The hyperfine ground state of a colour centre with 13 nuclei

A spin 1, S₁, has H = Σ A S₁·I (model values, MHz) with 1 × ¹⁴N (I = 1, A = 40), 1 × ¹³C (I = 1/2, A = 15), 2 × ¹³C (I = 1/2, A = 12), 6 × ¹³C (I = 1/2, A = 6) and 3 × ¹³C (I = 1/2, A = −20). Bound the lowest energy E₀.

Bounds are rounded outwards (lower ones down, upper ones up), term by term in the sums for δ. Errors come from the printed bounds.

E₀ is at least the sum of the minima of H's parts, and for spins a ≤ b a dot product lies between −a(b+1) and ab. Nucleus by nucleus, E₀ ≥ −40×1×(1 + 1) − 15×(1/2)×(1 + 1) − 2×12×(1/2)×(1 + 1) − 6×6×(1/2)×(1 + 1) − 3×20×1×(1/2) = −185.

Call the groups' total spins S₂ to S₆. A star of bonds has no sign problem, so by Perron–Frobenius the ground state has each at its largest size, K = 1 for S₂, 1/2 for S₃, 2×1/2 = 1 for S₄, 6×1/2 = 3 for S₅ and 3×1/2 = 3/2 for S₆. Lieb–Mattis gives its total spin, S = |1 + 1/2 + 1 + 3 − 3/2 − 1| = 3. The collinear state gives E₀ ≤ −1×(40×1 + 15×1/2 + 12×1 + 6×3 + 20×3/2) = −107.5, and group by group E₀ ≥ −40×1×(1 + 1) − 15×(1/2)×(1 + 1) − 12×1×(1 + 1) − 6×1×(3 + 1) − 20×1×(3/2) = −173.

Slice the couplings into nested layers, each with one coupling to a sum of spins S(…):
  25 S₁·S₂ ≥ −25×1×(1 + 1) = −50
  3 S₁·S(2,3) ≥ −3×1×(3/2 + 1) = −7.5
  6 S₁·S(2,3,4) ≥ −6×1×(5/2 + 1) = −21
  6 S₁·S(2,3,4,5) ≥ −6×1×(11/2 + 1) = −39
  −20 S₁·S₆ ≥ −20×1×(3/2) = −30
So E₀ ≥ −147.5.

The negative couplings give at least −30, and the positive ones can be treated better. Split S₁ into 2 spins 1/2, and minimize each alone. For spin 1/2 and A > 0 the ground state has every group up and the central spin down, mixed with single flip-flops. Its energy is −ΣAK/2 − δ, where the secular equation reads δ = Σ A²K/(2ΣAK + 2δ − A). Here 2ΣAK = 155 and A²K = 40²×1 = 1600, 15²×1/2 = 112.5, 12²×1 = 144, 6²×3 = 108. The right side falls with δ, so upper and lower bounds alternate, starting from half the largest A:
  δ ≤ 20 gives δ ≥ 1600/155 + 112.5/180 + 144/183 + 108/189 ≥ 10.32 + 0.62 + 0.78 + 0.57 = 12.29
  δ ≥ 12.29 gives δ ≤ 1600/139.58 + 112.5/164.58 + 144/167.58 + 108/173.58 ≤ 11.47 + 0.69 + 0.86 + 0.63 = 13.65
  δ ≤ 13.65 gives δ ≥ 1600/142.3 + 112.5/167.3 + 144/170.3 + 108/176.3 ≥ 11.243 + 0.672 + 0.845 + 0.612 = 13.372
  δ ≥ 13.372 gives δ ≤ 1600/141.744 + 112.5/166.744 + 144/169.744 + 108/175.744 ≤ 11.288 + 0.675 + 0.849 + 0.615 = 13.427
So E₀ ≥ −30 − 2×(155/4 + 13.427) = −134.354.

From above, couple spins of sizes a and b to c (a ⊗ b → c), step by step. In a coupled state Sᵢ acts as gᵢS(X) (projection theorem), with g = 1 at first. Joining X to Y adds the energy G times the product S(X)·S(Y), where G = Σ A gᵢgⱼ over the bonds between them:
  Align S(1,6) to 5/2: g = 2/5 for spin 1 and 3/5 for spin 3/2, inner bonds −20×1.5 = −30.
  Align S(3,4,5) to 9/2: g = 1/9 for spin 1/2, 2/9 for spin 1 and 2/3 for spin 3.
  S(1,6) with S₂, 5/2 ⊗ 1 → 3/2: product (3.75 − 8.75 − 2)/2 = −3.5, G = 40×(2/5) = 16, energy −56; g scales by (8.75 − 3.5)/3.75 = 7/5 and −2/5.
  S(1,2,6) with S(3,4,5), 3/2 ⊗ 9/2 → 3: product (12 − 3.75 − 24.75)/2 = −8.25, G = 15×(1/9)×(14/25) + 12×(2/9)×(14/25) + 6×(14/25)×(2/3) = 14/3, energy −38.5.
So E₀ ≤ −30 − 56 − 38.5 = −124.5, with S = 3.

Diagonalizing 130 states certifies −129.71 ≤ E₀ ≤ −129.70 MHz. Measured from the upper end, and relative to the 22.2 that it gains below the collinear state, the errors are 249% for nuclei, 195% for groups, 80% for layers, 21% for δ and 23% for the coupled state. At total Sᶻ = 3, ⟨Sᶻ⟩ ≈ −0.650 for S₁, 0.672 for S₂, 0.412 for S₃, 0.854 for S₄, 2.802 for S₅ and −1.090 for S₆.